Building the Kantorovich potential of three electrons on 7 sites of a diamond lattice

A finite lattice model has three electrons, at most one per site. With coordinates in units of 1/√3, the sites are A (1,1,0), B (2,0,1), C (0,2,1), D (1,3,2), E (2,2,3), F (0,4,3), G (3,3,4). The softened Coulomb pair energy 500/√(r² + 9) is rounded to w = 158, 146, 140, 128, 121 at squared distances r² = 1, 8/3, 11/3, 19/3, 8. The mean occupations are ρ = A 0.9, B 0.2, C 0.2, D 0.3, E 0.4, F 0.2, G 0.8. A plan is a mixture of configurations (lists of occupied sites) with these means, and V is the least mean repulsion of any plan. No quantum state with these occupations has less.

The pair energies are
    B   C   D   E   F   G
A 158 158 146 140 128 121
B     146 140 146 121 128
C         158 146 146 128
D             158 158 146
E                 146 158
F                     140

Given any potential u on the sites, call a configuration's repulsion minus its sum of u its net energy. If c is the lowest of the 35 net energies, averaging gives V ≥ c + Σ u_i ρ_i. Start from u = 0. The lowest configurations are AFG, BFG, so V ≥ c = 128 + 121 + 140 = 389.

If every lowest configuration has at most k electrons in a set S, but ρ(S) > k, raising u on S by δ gains δ(ρ(S) − k), until a fuller configuration ties. Each step scans many sets for an S with a large gain. It lists the configurations that are lowest, then one that ties with them soonest and its present net energy.
1. S = DE has ρ = 0.7 but gets none from AFG, BFG. ADG has 1 there, at 413, so δ = 24. Now u = (0, 0, 0, 24, 24, 0, 0), c = 389, V ≥ 405.8.
2. S = ABC has ρ = 1.3 but gets 1 from ADG, AFG, BEF, BFG. BCG has 2 there, at 402, so δ = 13. Now u = (13, 13, 13, 24, 24, 0, 0), c = 376, V ≥ 409.7.
3. S = ABEG has ρ = 2.3 but gets 2 from ADG, AFG, BCG, BEF, BFG. ABG has 3 there, at 407 − 13 − 13 = 381, so δ = 5. Now u = (18, 18, 13, 24, 29, 0, 5), c = 366, V ≥ 411.2.
4. S = AC has ρ = 1.1 but gets at most 1 from ABG, ADG, AFG, BCG, BEF, BFG. ACG has 2 there, at 407 − 18 − 13 − 5 = 371, so δ = 5. Now u = (23, 18, 18, 24, 29, 0, 5), c = 361, V ≥ 411.7.
5. S = E has ρ = 0.4 but gets none from ABG, ACG, ADG, AFG, BCG. AEF has 1 there, at 414 − 23 − 29 = 362, so δ = 1. Now u = (23, 18, 18, 24, 30, 0, 5), c = 361, V ≥ 412.1.

The lowest configurations can now be mixed into ρ, and such a plan attains the bound:
probability | configuration | repulsion | sum of u
0.3 | ADG | 146 + 121 + 146 = 413 | 52
0.2 | AEF | 140 + 128 + 146 = 414 | 53
0.2 | AEG | 140 + 121 + 158 = 419 | 58
0.1 | ABG | 158 + 121 + 128 = 407 | 46
0.1 | ACG | 158 + 121 + 128 = 407 | 46
0.1 | BCG | 146 + 128 + 128 = 402 | 41
Hence V = 0.3·413 + 0.2·414 + 0.2·419 + 0.1·407 + 0.1·407 + 0.1·402 = 412.1, which is 91.6 below the mean field, Σ_{i<j} w_ij ρ_i ρ_j = 503.7. Relative to that 91.6, the gap was 25% initially, 6.9% after step 1, 0.98% after step 3 and 0.44% after step 4.

A state with this density exceeds V by its mean net energy above c. The next configurations are BEF (4 above), ABF (5 above), BFG (5 above), ADE (6 above), BDG (6 above) and BCE (11 above), which ties with one other. So any state with this density, quantum or classical, whose repulsion is at most 412.5 has at least 90% of its probability on the seven lowest ones.